A dilute two-dimensional Bose gas with two repulsive steps

Spinless bosons fill the plane, with ħ = mass = 1 and a pair potential v(r) that is 16 up to r = 0.7, 1 up to r = 1 and 0 beyond. We bound the ground-state energy per particle, e, in the thermodynamic limit, at the densities n = 0.0002, n = 10⁻⁷, n = 2×10⁻¹⁵ and n = 2×10⁻³⁹.

Bounds on e are rounded outwards (lower ones down, upper ones up), and the gaps between them come from the printed numbers. Each k² is rounded down.

Solve ∇²f = vf outwards, with I₀(κr) and K₀(κr), κ = √v: κ = 4 gives f′/f = 3.176 at r = 0.7 and κ = 1 gives f′/f = 1.4068 at r = 1. Matching ln(r/a) gives the scattering length a = exp(−1/1.4068) = 0.4912. Energies marked * are in units of the dilute limit, 2πn/|ln na²|.

Dyson's lemma. If −∇²f + vf = k²f has f > 0 and f′ ≥ 0 up to R, then integrating along rays in the other particles' Voronoi cells gives H ≥ k²X/2, where X counts the particles with a neighbour within R. The others form a packing, so their share is at most 2/(√3 nR²) (Thue), and e ≥ k²(1 − share)/2.

From above, take such an f with f′(b) just above 0, scaled to 1 from b on. Its product over pairs has e = (n/2)∫g(v − ½∇²ln f) (Jackson–Feenberg). The bracket is nonnegative, and as f ≤ 1 the pair distribution obeys g ≤ f²/(1 − h)², with h = n∫(1 − f²). So e ≤ e₂/(1 − h)², where e₂ = (n/2)∫(f′² + vf²).

Quantity | n = 0.0002 | n = 10⁻⁷ | n = 2×10⁻¹⁵ | n = 2×10⁻³⁹
na² | 0.0000483 | 2.41×10⁻⁸ | 4.83×10⁻¹⁶ | 4.83×10⁻⁴⁰
R | 110 | 4700 | 3.4×10⁷ | 3.4×10¹⁹
k² | 0.0000352 | 1.07×10⁻⁸ | 9.99×10⁻¹⁷ | 3.85×10⁻⁴¹
packed share | 0.4771 | 0.523 | 0.4994 | 0.499
e* ≥ | 0.0727 | 0.0712 | 0.0701 | 0.0694
b | 30 | 1500 | 10⁷ | 10¹⁹
h | 0.07158 | 0.04550 | 0.01897 | 0.00711
e₂* | 1.27423 | 1.12489 | 1.06297 | 1.02377
e* ≤ | 1.4783 | 1.2347 | 1.1045 | 1.0385

Cells (Lieb–Yngvason). In Neumann cells of side ℓ, keep a share η of the kinetic energy, with gap Δ = ηπ²/(2ℓ²), and turn the rest into UX, with U = (1 − η)k²/2. In the constant state |0⟩ of p particles, let q be the chance that a pair is within R, and q₀ ≤ 1 its value without walls. Then ⟨X⟩ ≥ x = p(q/q₀)(1 − (1 − q₀)^(p−1)), and counting pairs gives ⟨X²⟩/⟨X⟩ ≤ w = min(p, p(p − 1)q[2 + (p − 2)(4q₀ + (p − 3)q)]/x). Since X ≥ X|0⟩⟨0|X/⟨X⟩, the cell's energy Eₚ is at least the smaller root of E² − (Δ + Uw)E + ΔUx, and E₁ = 0. If Eₚ ≥ μp − c up to a p at which Eₚ ≥ μp, superadditivity extends that to all p, and e ≥ μ − c/(nℓ²). The tables show a few p, and their x, w and Eₚ* use unrounded inputs.

n = 0.0002: ℓ = 99, R = 32, k² = 0.000562 and η = 0.65 give Δ* = 2.59, U* = 0.778 and q = 0.2436. Take μ* = 0.2215.
p | 2 | 3 | 5
x | 0.4873 | 1.222 | 2.956
w | 2.000 | 3.000 | 5.000
Eₚ* | 0.2521 | 0.5646 | 1.108
Eₚ* − μ*p | −0.1909 | −0.0999 | 0.0005
The worst of all p ≤ 5 is p = 1, so e* ≥ 0.2215 − 0.2215/1.9602, which certifies 0.108.

n = 10⁻⁷: ℓ = 4700, R = 1400, k² = 1.41×10⁻⁷ and η = 0.56 give Δ* = 3.49, U* = 0.866 and q = 0.2122. Take μ* = 0.2599.
p | 2 | 4 | 6
x | 0.4244 | 1.903 | 3.676
w | 2.000 | 4.000 | 6.000
Eₚ* | 0.2585 | 0.9595 | 1.560
Eₚ* − μ*p | −0.2613 | −0.0801 | 0.0006
The worst of all p ≤ 6 is p = 2, so e* ≥ 0.2599 − 0.2613/2.209, which certifies 0.141.

n = 2×10⁻¹⁵: ℓ = 3.1×10⁷, R = 10⁷, k² = 1.24×10⁻¹⁵ and η = 0.38 give Δ* = 5.48, U* = 1.08 and q = 0.2428. Take μ* = 0.3929.
p | 2 | 4 | 6
x | 0.4856 | 2.065 | 3.841
w | 2.000 | 4.000 | 6.000
Eₚ* | 0.3964 | 1.465 | 2.368
Eₚ* − μ*p | −0.3894 | −0.1066 | 0.0106
The worst of all p ≤ 6 is p = 1, so e* ≥ 0.3929 − 0.3929/1.922, which certifies 0.188.

n = 2×10⁻³⁹: ℓ = 3.2×10¹⁹, R = 1.1×10¹⁹, k² = 3.77×10⁻⁴⁰ and η = 0.22 give Δ* = 7.64, U* = 1.06 and q = 0.2699. Take μ* = 0.4762.
p | 2 | 4 | 6
x | 0.5398 | 2.185 | 3.933
w | 2.000 | 4.000 | 6.000
Eₚ* | 0.4703 | 1.745 | 2.858
Eₚ* − μ*p | −0.4821 | −0.1598 | 0.0008
The worst of all p ≤ 6 is p = 2, so e* ≥ 0.4762 − 0.4821/2.048, which certifies 0.240.

Result | n = 0.0002 | n = 10⁻⁷ | n = 2×10⁻¹⁵ | n = 2×10⁻³⁹
e* ≥, cells reoptimized for Temple's Ux(Δ − Uw)/(Δ − Ux) | 0.0770 | 0.106 | 0.156 | 0.224
best gap/upper bound | 93% | 89% | 83% | 77%